Beyond T2 with three-electron density matrices: HOAl with Al–O at 2 Å, (8e, 8o)

The model geometry is linear, with these bond lengths in Å: Al–O 1.68; O–H 0.95. From there Al–O is set to 2 Å, the pieces moving rigidly. H is the Coulomb Hamiltonian of 8 electrons in the 8 natural orbitals of a ¹A₁ CASSCF/cc-pVDZ solution, with 7 inner orbitals (5 a₁, 1 b₁, 1 b₂) kept full. This finite model is defined by its integrals in double precision, and its lower bounds say nothing about the continuum.

Orbitals (C2v labels; main atomic weights; outer means beyond the valence shells):
1 (a₁): mainly s (σ); O 2s 80%, H 1s 11%
2 (a₁): σ(Al–O, O–H); O 2p 71%, H 1s 21%
3 (b₁), 4 (b₂): O 2pπ
5 (b₁), 6 (b₂): outer O pπ
7 (a₁): σ*(Al–O, O–H); H 1s 43%, O 2p 25%, non-valence 15%
8 (a₁): σ*(Al–O, O–H); Al 3p 31%, H 1s 19%, non-valence 34%

The determinant Φ with occupations |22220000⟩ lies at −317.3730 hartree. E is H's lowest singlet eigenvalue, in millihartree (mEh) from there, and −E will be called the correlation energy. How much of the gap that the two-electron conditions leave do the four three-electron conditions close, and which of them matter?

Energy bounds are rounded outwards (lower ones down, upper ones up). The gaps and percentages that follow come from the printed numbers, except the last sentence's shares, which are rounded to add up to 100%.

⟨H⟩ is linear in the one- and two-electron density matrices (the moments), so its minimum under conditions that every state obeys is a lower bound, here certified in interval arithmetic. The minimizing moments are called the optimum. With annihilators a, occupations n = a†a and their total N, ⟨B†B⟩ ≥ 0 for any linear combination B of monomials aa (D), a†a† (Q) or a†a (G). For aaa (T1) or a†aa (T2), the three-electron terms cancel in ⟨B†B + BB†⟩ ≥ 0. The moments are spin-invariant, and obey the sum rules ⟨X(N − 8)⟩ = ⟨XS_z⟩ = 0 for X = 1 or a†a.

Full CI (492 ¹A₁ functions) gives a state Ψ with the leading weights |22220000⟩ 0.955, |22111100⟩ 0.0066, |21121010⟩ 0.0050, |21210110⟩ 0.0050, |22022000⟩ 0.0043, |22200200⟩ 0.0043. Ψ proves E ≤ −135.5625 and is numerically exact, so a lower bound's gap to that is its own slack. With two-electron moments alone:
conditions | E ≥ | gap | gap over −E | seconds
DQG | −146.36 | 10.7975 | 8.0% | 0.2
DQG+T1 | −139.57 | 4.0075 | 3.0% | 0.4
DQG+T1+T2 | −136.002 | 0.4395 | 0.32% | 2.2

T1 and T2 each ask only that a sum of two squares be positive. With three-electron moments as further unknowns, each square can be held positive alone: ⟨B†B⟩ ≥ 0 for B of type aaa (D3) and a†a†a† (Q3), which add up to T1, and a†aa (E3) and a†a†a (F3), which add up to T2. The sum rules, now also with X = a†a†aa, tie the 56 electron triples to the 28 pairs. The unknowns grow from 352 to 4,488, and the new conditions are matrices of these sizes, by spatial symmetry.
operators | a₁ | a₂ | b₁ | b₂
D3, Q3, spin 1/2 | 52 | 32 | 42 | 42
D3, Q3, spin 3/2 | 12 | 16 | 14 | 14
E3, F3, spin 1/2 | 160 | 96 | 128 | 128
E3, F3, spin 3/2 | 64 | 48 | 56 | 56

Each line below adds some of them to DQG+T1+T2. An eigenvalue is the least value of a condition's mean square over B with coefficients of norm 1, and the last column has those below −10⁻⁵ of the conditions left out, at the optimum found. That optimum is uncertified. Its three-electron moments do not enter ⟨H⟩ and need not be unique, so one violated inequality can sometimes be mended at no cost, even where the whole condition cannot.
added | E ≥ | gap over −E | share of the DQG+T1+T2 gap closed | seconds | eigenvalues
D3 and Q3 | −136.002 | 0.32% | 0% | 52 | E3 −0.0027, F3 −0.0028
E3 | −135.6506 | 0.065% | 80% | 65 | Q3 −0.00022, F3 −0.00036
F3 | −135.6440 | 0.060% | 81% | 61 | D3 −0.00022, E3 −0.00039
E3 and F3 | −135.5840 | 0.016% | 95% | 75 | –
all four | −135.5838 | 0.016% | 95% | 77 | –

With E3, the optimum violates F3, for example on orbitals 1 [mainly s (σ)], 2 [σ(Al–O, O–H)], 3 [O 2pπ], 5 [outer O pπ] and 7 [σ*(Al–O, O–H)]. Take B₁ = a†₁↑a†₇↑a₅↓, B₂ = a†₂↑a†₃↑a₁↓ and B₃ = a†₁↑a†₂↑a₃↓.
rounded mean of | Ψ | optimum
B₁†B₁ = (1−n₁↑)n₅↓(1−n₇↑) = n₅↓ − n₁↑n₅↓ − n₅↓n₇↑ + n₁↑n₅↓n₇↑ | 0.001544 | 0.001539
B₂†B₂ = n₁↓(1−n₂↑)(1−n₃↑) | 0.001063 | 0.001022
B₃†B₃ = (1−n₁↑)(1−n₂↑)n₃↓ | 0.000362 | 0.000338
B₁†B₂ = a†₅↓a₇↑a₁↑a†₂↑a†₃↑a₁↓ = −a†₂↑a†₃↑a†₅↓a₇↑a₁↓a₁↑ | −0.000348 | −0.000353
B₁†B₃ = (1−n₁↑)a†₂↑a†₅↓a₇↑a₃↓ | 0.000672 | 0.000664
B₂†B₃ = (1−n₂↑)a†₁↑a†₁↓a₃↓a₃↑ | 0.000027 | 0.000145
For B = 2B₁ + B₂ − 4B₃, the last column gives ⟨B†B⟩ = 4×0.001539 + 0.001022 + 16×0.000338 − 4×0.000353 − 16×0.000664 − 8×0.000145 = −0.000610, against 0.000671 in Ψ. T2 lets this pass, because the optimum's ⟨BB†⟩ is about 0.070, which makes up for it. Imposing this 3×3 block alone gains next to nothing.

With F3, the optimum violates E3, for example on orbitals 1 [mainly s (σ)], 3 [O 2pπ], 5 [outer O pπ] and 7, 8 [σ*(Al–O, O–H)]. Take B₁ = a†₃↓a₇↑a₁↑, B₂ = a†₇↓a₈↑a₅↑ and B₃ = a†₅↓a₈↑a₇↑.
rounded mean of | Ψ | optimum
B₁†B₁ = n₁↑(1−n₃↓)n₇↑ = n₁↑n₇↑ − n₁↑n₃↓n₇↑ | 0.00194 | 0.00195
B₂†B₂ = n₅↑(1−n₇↓)n₈↑ | 0.00041 | 0.00041
B₃†B₃ = (1−n₅↓)n₇↑n₈↑ | 0.00037 | 0.00034
B₁†B₂ = a†₁↑a†₇↑a₃↓a†₇↓a₈↑a₅↑ = −a†₁↑a†₇↑a†₇↓a₈↑a₅↑a₃↓ | 0.00013 | 0.00013
B₁†B₃ = −n₇↑a†₁↑a†₅↓a₈↑a₃↓ | 0.00079 | 0.00079
B₂†B₃ = −n₈↑a†₅↑a†₅↓a₇↓a₇↑ | −0.00001 | −0.00017
For B = B₁ − B₂ − 2B₃, the last column gives ⟨B†B⟩ = 0.00195 + 0.00041 + 4×0.00034 − 2×0.00013 − 4×0.00079 − 4×0.00017 = −0.00038, against 0.00037 in Ψ. T2 lets this pass, because the optimum's ⟨BB†⟩ is about 0.028, which makes up for it. Imposing this 3×3 block alone gives E ≥ −135.6436, closing 0.5% of the gap of that rung.

The optima can be compared with Ψ. In this selection, n with no arrow counts both spins, and S is an orbital's spin.
rounded mean of | Ψ | all four | DQG+T1+T2 | DQG
n₁ | 1.985 | 1.985 | 1.985 | 1.981
n₂ | 1.975 | 1.975 | 1.975 | 1.973
n₃, n₄ | 1.973 | 1.973 | 1.973 | 1.971
n₅, n₆ | 0.026 | 0.026 | 0.026 | 0.029
n₇ | 0.024 | 0.024 | 0.025 | 0.027
n₈ | 0.017 | 0.017 | 0.017 | 0.020
a†₅↑a†₅↓a₃↓a₃↑ | −0.067 | −0.067 | −0.067 | −0.067
a†₇↑a†₇↓a₂↓a₂↑ | −0.065 | −0.066 | −0.066 | −0.071
a†₈↑a†₈↓a₁↓a₁↑ | −0.028 | −0.028 | −0.028 | 0.001
S₃·S₅ | −0.010 | −0.010 | −0.010 | −0.010
S₂·S₇ | −0.009 | −0.009 | −0.009 | −0.008

So −135.5838 ≤ E ≤ −135.5625. The three-electron conditions divide the gap by about 0.4395/0.0213 = 21, for 35 times the run time. What is left is the sum of the certificate's squares in Ψ. In the one found, before rounding, F3 holds 50%, E3 holds 47% and the others 3%.